Frustrating spins 5/2 on an edge-capped tetrahedron

All 5 sites have spin s = 5/2. H = Σ J Sᵢ·Sⱼ over 8 bonds:
J = 3 on 2–5
J = 2 on 1–2, 1–3, 1–4
J = x on 1–5, 2–3, 2–4, 3–4
As x rises from 0, bound the first point x* at which the ground state's total spin changes.

Bounds are rounded outwards (lower ones down, upper ones up), and the intercepts and slopes of the states' lines are rounded up. Percentages come from the printed bounds.

Write H = A + xB. For x ≤ 0, Lieb–Mattis applies to the sublattices {1,5} and {2,3,4}, of spins 2×5/2 = 5 and 3×5/2 = 15/2, so S = 5/2. Let E be the lowest energy with S = 5/2, and F that of the other 12 sectors. Certified diagonalization (<0.1 s) gives, at x = 0:
S | multiplets | energy ≥ | slope ⟨B⟩ ≤
1/2 | 45 | −55.952 | 10.128
3/2 | 84 | −60.821 | 16.233
5/2 | 111 | −65.721 | 23.367
7/2 | 120 | −62.871 | 21.244
9/2 | 115 | −58.512 | 19.589
11/2 | 100 | −52.152 | 18.937
The 7 sectors left out have energy ≥ −43.504.

Split B into solvable pieces, with S(…) summing spins:
  0.5 S(2,3,4)² ≥ 0.5×(1/2)×(3/2) = 0.375
  S₁·S₅ ≥ −(5/2)×(5/2 + 1) = −8.75
Subtract the squares' s(s+1) terms, 1.5×8.75 = 13.125. So B ≥ 0.375 − 8.75 − 13.125 = −21.5. By Weyl, F ≥ −62.871 − 21.5x while E's state at x = 0 gives E ≤ −65.72 + 23.367x, so x* ≥ 2.849/44.867 ≥ 0.0634.

E and F are concave, so they lie above their chords and below their states' lines ⟨A⟩ + x⟨B⟩. The spin holds while one of E's lines is under F's chords, and has changed once one of F's lines is under E's chords. A coarse scan first finds the spin changed at x = 2, so start there.
x = 2: E ≥ −67.259 with line −38.446 − 14.406x, and F ≥ −67.386 (S = 3/2) with line −33.651 − 16.867x.
  −65.72 + 23.367x minus F's chord is −2.849 at 0 and 48.4 at 2, so x* ≥ 2×2.849/51.249 ≥ 0.11.
  −33.651 − 16.867x minus E's chord is 32.07 at 0 and −0.126 at 2, so x* ≤ 2×32.07/32.196 ≤ 2.00.
x = 1: E ≥ −54.33 with line −44.52 − 9.809x, and F ≥ −52.266 (S = 3/2) with line −41.396 − 10.868x.
  −65.72 + 23.367x minus F's chord is −2.849 at 0 and 9.913 at 1, so x* ≥ 1×2.849/12.762 ≥ 0.22.
  −33.651 − 16.867x minus E's chord is 3.812 at 1 and −0.126 at 2, so x* ≤ 1 + 1×3.812/3.938 ≤ 1.97.
x = 0.5: E ≥ −54.879 with line −63.742 + 17.729x, and F ≥ −53.773 (S = 7/2) with line −60.237 + 12.931x.
  [0, 0.5] is safe: at worst, where two of E's lines meet at 1.978/5.638, −57.522 < −56.488.
  −63.742 + 17.729x minus F's chord is −1.1045 at 0.5 and 6.253 at 1, so x* ≥ 0.5 + 0.5×1.1045/7.3575 ≥ 0.57.
x = 0.8: E ≥ −52.794 with line −49.181 − 4.515x, and F ≥ −51.57 (S = 7/2) with line −53.133 + 1.955x.
  −63.742 + 17.729x minus F's chord is −1.1045 at 0.5 and 2.0112 at 0.8, so x* ≥ 0.5 + 0.3×1.1045/3.1157 ≥ 0.60.
x = 0.7: E ≥ −52.6466 with line −54.2702 + 2.3196x, and F ≥ −51.9297 (S = 7/2) with line −55.6827 + 5.3615x.
  [0.5, 0.7] is safe: at worst, where two of E's lines meet at 9.4718/15.4094, −52.844 < −52.717.
  [0.7, 0.8] is safe: at worst, at 0.7, −52.646 < −51.930.
  [0.8, 1] is safe: at worst, at 0.8, −52.793 < −51.570.
  −38.446 − 14.406x minus F's chord is −0.586 at 1 and 0.128 at 2, so x* ≥ 1 + 1×0.586/0.714 ≥ 1.82.
x = 1.9: E ≥ −65.8266 with line −38.7716 − 14.2394x, and F ≥ −65.7076 (S = 3/2) with line −34.0025 − 16.6868x.
  [1, 1.9] is safe: at worst, at 1.9, −65.826 < −65.708.
  −38.7716 − 14.2394x minus F's chord is −0.11886 at 1.9 and 0.1356 at 2, so x* ≥ 1.9 + 0.1×0.11886/0.25446 ≥ 1.9467.
  −34.0025 − 16.6868x minus E's chord is 0.11918 at 1.9 and −0.1171 at 2, so x* ≤ 1.9 + 0.1×0.11918/0.23628 ≤ 1.9505.

So 1.9467 ≤ x* ≤ 1.9505. The width is 0.20% of the lower end, and Weyl's bound reached 3.3% of that end. To first order in x, S = 3/2 would cross at (−60.821 + 65.721)/(23.367 − 16.233) ≈ 0.687. Classical spins start to cant near 0.513. Further diagonalization finds a ground state with S = 3/2 at x = 1.96, 2 and 3; S = 1/2 at x = 4, 6, 10 and 20.